Random isotopes in a harmonic two-leg ladder: the zero-point energy

Atoms of mass 1 on the infinite two-leg ladder have one displacement x each. A site has 2 leg bonds and 1 rung bond. A bond costs ½K(x_i − x_j)², with K = 2 (leg) and 1 (rung). Independently, with probability 1/2, each atom has its mass multiplied by 4.
Bound the quantum ground-state energy per atom, e, with ħ = 1.

Bounds and ranges, including those in percent, are rounded outwards (lower ends down, upper ends up). Gaps and other percentages come from the printed bounds.

Let ξ = 1 or 1/4 be the factor on an atom's inverse mass, so that ξ_k = ⟨ξᵏ⟩ = 5/8, 17/32, 65/128, 257/512, 1025/2048. With D the force-constant matrix in mass-weighted coordinates, e = ½ tr √D per atom. This is 1.04325 to 1.04330 if every ξ = 1, and 0.52162 to 0.52165 if every ξ = 1/4. It is jointly concave in the ξ's and, as a trace norm, jointly convex in their square roots. By Jensen's inequality, the uniform crystal with ξ = 5/8 gives e ≤ 0.8248, and that with ξ = 9/16 = ⟨√ξ⟩² gives e ≥ 0.7824. The latter is also the energy of two pure domains, up to rounding.

At most μ₀ = 1 mode per atom can have ω > 0. The moments μ_k = tr Dᵏ per atom are sums over closed walks on the atoms. Staying has the weight 5/m, and stepping along a bond −K/m. Using one atom j times brings a factor ξ_j:
μ₁ = 5ξ₁ = 25/8
μ₂ = 25ξ₂ + 9ξ₁² = 1075/64
μ₃ = 125ξ₃ + 135ξ₁ξ₂ = 27725/256
μ₄ = 625ξ₄ + 900ξ₁ξ₃ + 483ξ₂² + 96ξ₁²ξ₂ + 16ξ₁⁴ = 776237/1024
μ₅ = 3125ξ₅ + 5625ξ₁ξ₄ + 6450ξ₂ξ₃ + 1200ξ₁²ξ₃ + 1200ξ₁ξ₂² + 400ξ₁³ξ₂ = 22816125/4096

Now 2e sums ω over the modes, and μ_k sums ω²ᵏ. By Hölder's inequality, e ≤ ½√(μ₀μ₁) ≤ 0.8839 and e ≥ ½√(μ₁³/μ₂) ≥ 0.6739. Polynomials that are nonnegative for ω ≥ 0 and have no odd power beyond ω, summed over the modes, do better:
(ω − 1)²(ω − 2.5)²(ω² + 7ω + 14.75) = ω⁶ − 17ω⁴ + 138.1875ω² − 214.375ω + 92.1875 ≥ 0, so 428.75e ≤ 92.1875μ₀ + 138.1875μ₁ − 17μ₂ + μ₃, or e ≤ 0.8089.
ω(ω − 2)²(ω − 2.5)²(404ω³ + 3636ω² + 11821ω + 14580) = 404ω⁸ − 8682ω⁶ + 72845.25ω⁴ − 360575ω² + 364500ω ≥ 0, so 729000e ≥ 360575μ₁ − 72845.25μ₂ + 8682μ₃ − 404μ₄, or e ≥ 0.7369.

Such polynomials with n double roots need the moments up to μ_2n, and the best roots are Gauss nodes. The moments are exact, from an expansion in the fluctuations of ξ with the listed number of terms.
n | μ_2n/μ_(2n−1) | terms | e ≥ | e ≤ | gap/upper bound | seconds from n − 1 to n
2 | 7.00 | 117 | 0.746 | 0.808 | 7.7% | 0.002
3 | 7.60 | 451 | 0.7698 | 0.7966 | 3.4% | 0.002
4 | 7.96 | 1550 | 0.7768 | 0.7924 | 2.0% | 0.006
5 | 8.20 | 4970 | 0.7802 | 0.7904 | 1.3% | 0.01
6 | 8.38 | 15224 | 0.7820 | 0.7891 | 0.90% | 0.03
8 | 8.61 | 131974 | 0.7837 | 0.7879 | 0.53% | 0.2
10 | 8.76 | 1073386 | 0.78473 | 0.78735 | 0.33% | 3
11 | 8.82 | 3015342 | 0.78502 | 0.78719 | 0.28% | 9
In all, 0.78502 ≤ e ≤ 0.78719.

The random mixture lies 0.3% to 0.7% above two pure domains, so zero-point motion strictly favours demixing. At other probabilities, with n = 10 or the domains for the lower bound:
probability | μ₁ | μ₂ | e ≥ | e ≤ | excess over domains
0.1 | 4.625 | 30.356875 | 0.99141 | 0.99340 | 0.02% to 0.24%
0.25 | 4.0625 | 25.082 | 0.91455 | 0.91683 | 0.1% to 0.5%
0.75 | 2.1875 | 9.1445 | 0.65310 | 0.65583 | 0.1% to 0.6%
0.9 | 1.625 | 4.856875 | 0.57378 (domains) | 0.57606 | at most 0.40%